Order of two Bloch levels at Γ in an orthorhombic lattice with space group P222

A particle in the infinite continuum has H = −∇² + V, with

V = −0.6 C₁ − 0.2 C₂ + 0.3 C₃ + 0.6 C₄
C₁ = cos z
C₂ = cos y
C₃ = cos x cos y
C₄ = sin x sin y sin z

The coordinates are the phases bᵢ·r of the cell's reciprocal basis, so ∇² = ∂x² + 1.5∂y² + 0.5∂z², with energies in units of ħ²b₁²/2m. Reciprocal vectors G = (h, j, l) have integer entries, and |G|² = h² + 1.5j² + 0.5l².

At Bloch vector k = (0, 0, 0), sector A is even under (x, y, z) → (−x, −y, z) and (−x, y, −z). Sector B is even under (−x, −y, z), and odd under (x, −y, −z). Bound their lowest levels, E_A and E_B, and Δ = E_B − E_A.

Bounds and percentage ranges are rounded outwards (lower limits down, upper ones up). Percentages and bounds on Δ come from the printed numbers.

Term by term V ≥ −(0.6×1 + 0.2×1 + 0.3×1 + 0.6×1) = −1.7, and subdividing the cell proves V ≥ v = −1.11.

Sector A has symmetrized waves of kinetic energy 0, 0.5, 1, …, of which nine are needed.

function | kinetic energy t | mean square
f₁ = 1 | 0 | 1
f₂ = cos z | 0.5 | 1/2
f₃ = cos y | 1.5 | 1/2
f₄ = cos y cos z | 2 | 1/4
f₅ = cos 2z | 2 | 1/2
f₆ = cos x cos y | 2.5 | 1/4
f₇ = cos x cos y cos z | 3 | 1/8
f₈ = sin x sin y sin z | 3 | 1/8
f₉ = sin x sin y sin 2z | 4.5 | 1/8

C₁f₁ = f₂
C₂f₁ = f₃
C₃f₁ = f₆
C₄f₁ = f₈
Vf₁ = −0.6 f₂ − 0.2 f₃ + 0.3 f₆ + 0.6 f₈
C₁f₂ = (1/2) f₁ + (1/2) f₅
C₂f₂ = f₄
C₃f₂ = f₇
C₄f₂ = (1/2) f₉
Vf₂ = −0.3 f₁ − 0.2 f₄ − 0.3 f₅ + 0.3 f₇ + 0.3 f₉

So f₁ has energy θ = 0, and squared couplings (after normalization) w₂ = 0.6²/2 = 0.18, w₃ = 0.2²/2 = 0.02, w₆ = 0.3²/4 = 0.0225 and w₈ = 0.6²/8 = 0.045. Orthogonal to f₁ and f₂, H ≥ t + v ≥ 1 − 1.11 = −0.11. So E = −0.317 is a lower bound if the Schur complement of H − E on f₁ and f₂ is nonnegative. Each other function lowers that by at most the product of its couplings over t + v − E, which leaves [[a, b], [b, c]], with
a = 0.317 − 0.02/0.707 − 0.0225/1.707 − 0.045/2.207 ≥ 0.2551
c = 0.4085 − 0.055/1.207 − 0.01125/2.207 − 0.01125/3.707 ≥ 0.3548
b = −0.3
As a > 0 and ac ≥ b², E_A ≥ −0.317. From above, f₁ + u f₂ has energy (−0.6 u + 0.25 u²)/(1 + 0.5 u²), and u = 0.81 gives E_A ≤ −0.242.

Sector B starts at t = 0.5, 1.5, 2, …, of which eleven are needed.

function | t | mean square
g₁ = sin z | 0.5 | 1/2
g₂ = cos y sin z | 2 | 1/4
g₃ = sin 2z | 2 | 1/2
g₄ = sin x sin y | 2.5 | 1/4
g₅ = sin x sin y cos z | 3 | 1/8
g₆ = cos x cos y sin z | 3 | 1/8
g₇ = cos y sin 2z | 3.5 | 1/4
g₈ = sin x sin y cos 2z | 4.5 | 1/8
g₉ = cos x cos y sin 2z | 4.5 | 1/8
g₁₀ = sin 3z | 4.5 | 1/2
g₁₁ = sin x sin y cos 3z | 7 | 1/8

C₁g₁ = (1/2) g₃
C₂g₁ = g₂
C₃g₁ = g₆
C₄g₁ = (1/2) g₄ − (1/2) g₈
Vg₁ = −0.2 g₂ − 0.3 g₃ + 0.3 g₄ + 0.3 g₆ − 0.3 g₈
C₁g₃ = (1/2) g₁ + (1/2) g₁₀
C₂g₃ = g₇
C₃g₃ = g₉
C₄g₃ = (1/2) g₅ − (1/2) g₁₁
Vg₃ = −0.3 g₁ + 0.3 g₅ − 0.2 g₇ + 0.3 g₉ − 0.3 g₁₀ − 0.3 g₁₁

Here θ = 0.5, and w₂ = 0.2²/2 = 0.02, w₃ = 0.3² = 0.09, w₄ = 0.3²/2 = 0.045, w₆ = 0.3²/4 = 0.0225 and w₈ = 0.3²/4 = 0.0225. Keeping g₁ and g₃, with E = 0.342 below 1.5 − 1.11:
a = 0.158 − 0.02/0.548 − 0.045/1.048 − 0.0225/1.548 − 0.0225/3.048 ≥ 0.0566
c = 1.658 − 0.0225/1.548 − 0.02/2.048 − 0.1125/3.048 − 0.0225/5.548 ≥ 1.5927
b = −0.3
As a > 0 and ac ≥ b², E_B ≥ 0.342. From above, g₁ + u g₃ has energy (0.5 − 0.6 u + 2 u²)/(1 + u²), and u = 0.19 gives E_B ≤ 0.443.

So far 0.584 ≤ Δ ≤ 0.76, which already puts A lower. Now let P project on a sector's n functions of least kinetic energy, listed above or not. Ritz's upper bound ignores the rest. Schur's lower bound keeps the couplings to them, but lowers V to −1.11 among them. Aronszajn's lowers W = V + 1.11 ≥ 0 to WP(PWP)⁻¹PW, and also bounds the second level, which Temple's inequality needs.

sector | n | Ritz (upper) | Schur | Aronszajn | Temple | (upper − best lower)/splitting | time
A | 1 | 0.00 | −0.84 | −0.71 | no bound | 105% | 4 ms
A | 3 | −0.242 | −0.318 | −0.309 | −0.439 | 9.9% | 4 ms
A | 7 | −0.265 | −0.295 | −0.293 | −0.332 | 4.1% | 4 ms
A | 17 | −0.28586 | −0.28605 | −0.28605 | −0.28716 | 0.028% | 5 ms
A | 39 | −0.286002 | −0.286027 | −0.286026 | −0.286247 | 0.0035% | 8 ms
A | 89 | −0.28602391 | −0.28602396 | −0.28602396 | −0.28602464 | 7.4×10⁻⁶% | 18 ms
B | 1 | 0.50 | 0.26 | 0.29 | no bound | 31% | 5 ms
B | 4 | 0.430 | 0.362 | 0.367 | 0.319 | 9.3% | 4 ms
B | 9 | 0.3979 | 0.3893 | 0.3896 | 0.3709 | 1.2% | 4 ms
B | 20 | 0.39204 | 0.39152 | 0.39153 | 0.38888 | 0.075% | 5 ms
B | 44 | 0.3916090 | 0.3916016 | 0.3916017 | 0.3915294 | 0.0011% | 9 ms

Hence 0.67762561 ≤ Δ ≤ 0.67763296, and A is lower. Among all the levels at this k (uncertified), E_A is band 1 and E_B is band 2.

First-order perturbation theory gives Δ = 0.5. Second order gives 0 − 0.18/0.5 − 0.02/1.5 − 0.0225/2.5 − 0.045/3 ≈ −0.39733 for A, which is provably too low, by about 16% of |Δ|. For B it gives 0.5 − 0.11/1.5 − 0.045/2 − 0.0225/2.5 − 0.0225/4 ≈ 0.38954, which is provably too low, by 0.30% to 0.31% of |Δ|.

Against E_B ≈ 0.39160, at n = 9 the Ritz value, 0.39787, is 0.00627 too high and the Schur bound, 0.38935, is 0.00225 too low. The omitted part of the state has mean kinetic energy 4.6 and mean potential −0.05 (uncertified), where the bound assumes −1.11. Giving every omitted function the least of their kinetic energies, 4.5, makes the Schur bound 0.38897, which multiplies its error by 1.2. Using the floor −1.7 instead makes the Schur bound 0.38729, which multiplies its error by 1.9.